Bottom of the lowest band, from local energies, in a rectangular lattice with plane group pm

A particle in the infinite continuum has H = −∇² + V, where

V = −0.6 C₁ − 0.5 C₂ + C₃
C₁ = cos y
C₂ = sin y
C₃ = cos x cos y

The coordinates are the phases bᵢ·r of the cell's reciprocal basis, so ∇² = ∂x² + 0.5∂y², with energies in units of ħ²b₁²/2m. Reciprocal vectors G = (h, j) have integer entries, and |G|² = h² + 0.5j². Bound the least energy E₀, which is measured from V's mean.

Bounds are rounded outwards (lower ones down, upper ones up). Percentages come from the printed numbers.

Term by term V ≥ −(0.6×1 + 0.5×1 + 1×1) = −2.1, and subdividing the cell proves V ≥ v = −1.68. To improve on E₀ ≥ −1.68, write H = (∇ + ∇S)†·(∇ + ∇S) + ε, with S real and periodic. Here ε = V + ∇²S − |∇S|² is the local energy of exp(−S). The first term is nonnegative and annihilates exp(−S), so min ε ≤ E₀ ≤ max ε (Barta).

Build S from C₁, C₂ and C₃. Each symmetrized wave C below has −∇²C = tC, so its coefficient in ∇Cᵢ·∇Cⱼ is that in CᵢCⱼ times (tᵢ + tⱼ − t)/2.

wave | t | size at most
C₁ | 0.5 | 1
C₂ | 0.5 | 1
C₃ | 1.5 | 1
C₄ = cos x | 1 | 1
C₅ = cos 2y | 2 | 1
C₆ = sin 2y | 2 | 1
C₇ = cos x cos 2y | 3 | 1
C₈ = cos x sin 2y | 3 | 1
C₉ = cos 2x | 4 | 1
C₁₀ = cos 2x cos 2y | 6 | 1

C₁² = 1/2 + (1/2) C₅, so |∇C₁|² = 1/4 − (1/4) C₅
C₁C₂ = (1/2) C₆, so ∇C₁·∇C₂ = −(1/4) C₆
C₁C₃ = (1/2) C₄ + (1/2) C₇, so ∇C₁·∇C₃ = (1/4) C₄ − (1/4) C₇
C₂² = 1/2 − (1/2) C₅, so |∇C₂|² = 1/4 + (1/4) C₅
C₂C₃ = (1/2) C₈, so ∇C₂·∇C₃ = −(1/4) C₈
C₃² = 1/4 + (1/4) C₅ + (1/4) C₉ + (1/4) C₁₀, so |∇C₃|² = 3/8 + (1/8) C₅ − (1/8) C₉ − (3/8) C₁₀

For S = s₁C₁ + s₂C₂ + s₃C₃, ε has mean −0.25 s₁² − 0.25 s₂² − 0.375 s₃², and its terms include C₁ times −0.6 − 0.5 s₁, C₂ times −0.5 − 0.5 s₂ and C₃ times 1 − 1.5 s₃.

The coefficients −1.2, −1 and 2/3 would make ∇²S cancel V. Tuned for a term-by-term estimate, S = −0.17 C₂ + 0.66 C₃ gives
ε = −0.170575 − 0.6 C₁ − 0.415 C₂ + 0.01 C₃ − 0.061675 C₅ − 0.0561 C₈ + 0.05445 C₉ + 0.16335 C₁₀.
The waves add up to at most 1.3606 in size, so E₀ ≥ −1.532.

Tuned for the true minimum, S = −0.46 C₁ − 0.42 C₂ + 0.49 C₃ gives
ε = −0.1870375 − 0.37 C₁ − 0.29 C₂ + 0.265 C₃ + 0.1127 C₄ − 0.0212125 C₅ + 0.0966 C₆ − 0.1127 C₇ − 0.1029 C₈ + 0.0300125 C₉ + 0.0900375 C₁₀.
At (π, π/2), ε ≈ −0.741, and subdivision proves −0.772 ≤ ε ≤ 0.70 everywhere.

Since min ε is concave in S, it can be maximized numerically, and then proved by subdivision. The listed waves join S in order of their terms' sizes in the last ε above. The shortfall is measured from the upper end of −0.57049 ≤ E₀ ≤ −0.57048, which Ritz's method and a Schur complement give in 481 fully symmetric functions (the ground state is positive, so it has that symmetry).

waves in S | rounded coefficients of C₁, C₂, C₃ | E₀ ≥ | relative shortfall | time
C₁, C₂ and C₃ | −0.47, −0.42, 0.49 | −0.772 | 35% | 24 ms
+ C₄, C₇ | −0.72, −0.36, 0.39 | −0.685 | 20% | 59 ms
+ C₆, C₈, C₁₀ | −0.86, −0.50, 0.43 | −0.648 | 14% | 49 ms
+ C₅, C₉ | −0.76, −0.51, 0.48 | −0.617 | 8.2% | 85 ms
+ 10 more from the previous row's ε | −0.90, −0.57, 0.51 | −0.584 | 2.4% | 0.2 s
+ 20 more from the previous row's ε | −0.98, −0.61, 0.54 | −0.5751 | 0.81% | 0.8 s

Add one wave to C₁, C₂ and C₃ and optimize again, for six of the seven others. C₄ with a rounded coefficient of 0.19 gives E₀ ≥ −0.697 (removing 37% of the shortfall), C₆ with 0.042 gives −0.752 (9.9%), C₇ with −0.037 gives −0.756 (7.9%) and C₁₀ with 0.022 gives −0.702 (35%). C₈ and C₉ each remove little or nothing.

Second-order perturbation theory gives −0.6²×(1/2)/0.5 − 0.5²×(1/2)/0.5 − 1²×(1/4)/1.5 ≈ −0.7767, which is provably too low, by about 36% of |E₀|.